Sums of squares for the XZ chain with second-neighbour bonds

Each site n ∈ ℤ has a spin ½, with Pauli matrices Xₙ, Yₙ, Zₙ, and

H = Σₙ [−XₙXₙ₊₁ − 0.25 ZₙZₙ₊₁ + XₙXₙ₊₂ + ZₙZₙ₊₂].

Bound the ground-state energy per site, e, by writing H as a constant plus squares.

Bounds are rounded outwards (lower ones down, upper ones up), but values after ≈ are rounded to the nearest. Gaps come from the printed numbers.

Term by term, e ≥ −3.25. Anticommuting terms do better: (−X₁X₂ − 0.25Z₂Z₃)² = 1.0625 and (X₁X₃ + Z₃Z₅)² = 2, so e ≥ −√1.0625 − √2 ≥ −2.445.

A square A†A has a nonnegative mean, and a Pauli string's lies in [−1, 1]. Write ≃ for equality once summed over translates.
A = 9 − Z₂Z₃ − 3X₃X₄ + 7Z₁Z₃ + 6X₃X₅ has A†A = 176 − 14Z₁Z₂ − 18Z₂Z₃ − 54X₃X₄ − 36X₄X₅ + 126Z₁Z₃ + 108X₃X₅ ≃ 176 − 90X₁X₂ − 32Z₁Z₂ + 108X₁X₃ + 126Z₁Z₃.
B = 1 − X₁X₂ − X₂X₃ + X₁X₃ has B†B = 4 − 4X₁X₂ − 4X₂X₃ + 4X₁X₃ ≃ 4 − 8X₁X₂ + 4X₁X₃.
The summand of H is then ≃ (1/126) A†A + (1/28) B†B − 97/63 + (1/252) Z₁Z₂, so e ≥ −97/63 − 1/252 = −389/252 ≈ −1.5437.

Matrix-product states of bond dimension χ give e ≤ −1.181 (χ = 2), −1.296 (χ = 4), −1.307 (χ = 8), −1.311 (χ = 16) and −1.312 (χ = 32). From its unrounded means, the best has ⟨A†A⟩ = 23.2 and ⟨B†B⟩ = 1.2. With their weights these contribute 0.184 + 0.043 = 0.227 to its excess of about 0.232 over −389/252, and the leftover strings the rest. The best product state found has −1.053, which puts the correlation energy at about 0.259. Gaps to −1.312 below are fractions of that.

A semidefinite program finds the best squares built from all strings, of limited length, in a window of sites, with leftover terms of H bounded by their size:

most factors | most sites spanned | window | strings | e ≥ | gap | time
1 | 1 | 4 | 13 | −2.133 | 317% | 0.01 s
1 | 1 | 12 | 37 | −2.133 | 317% | 0.01 s
2 | 2 | 4 | 40 | −2.00001 | 266% | 0.01 s
2 | 2 | 10 | 112 | −2.00001 | 266% | 0.03 s
2 | 3 | 6 | 100 | −1.501 | 73% | 0.04 s
3 | 3 | 4 | 112 | −2.00001 | 266% | 0.03 s
3 | 3 | 6 | 208 | −1.463 | 58% | 0.1 s
2 | 3 | 10 | 184 | −1.459 | 57% | 0.1 s
3 | 3 | 8 | 304 | −1.438 | 49% | 0.5 s
3 | 3 | 12 | 496 | −1.402 | 35% | 4 s
3 | 4 | 6 | 397 | −1.447 | 52% | 0.5 s
4 | 4 | 6 | 640 | −1.447 | 52% | 2 s

So −1.402 ≤ e ≤ −1.312. The lower bound comes from the row (3, 3, 12), by a separate certificate that is not printed.

uncertified mean | best row's optimum | trial state
XₙXₙ₊₁ | 0.098 | 0.083
ZₙZₙ₊₁ | 0.024 | 0.015
XₙXₙ₊₂ | −0.594 | −0.531
ZₙZₙ₊₂ | −0.704 | −0.694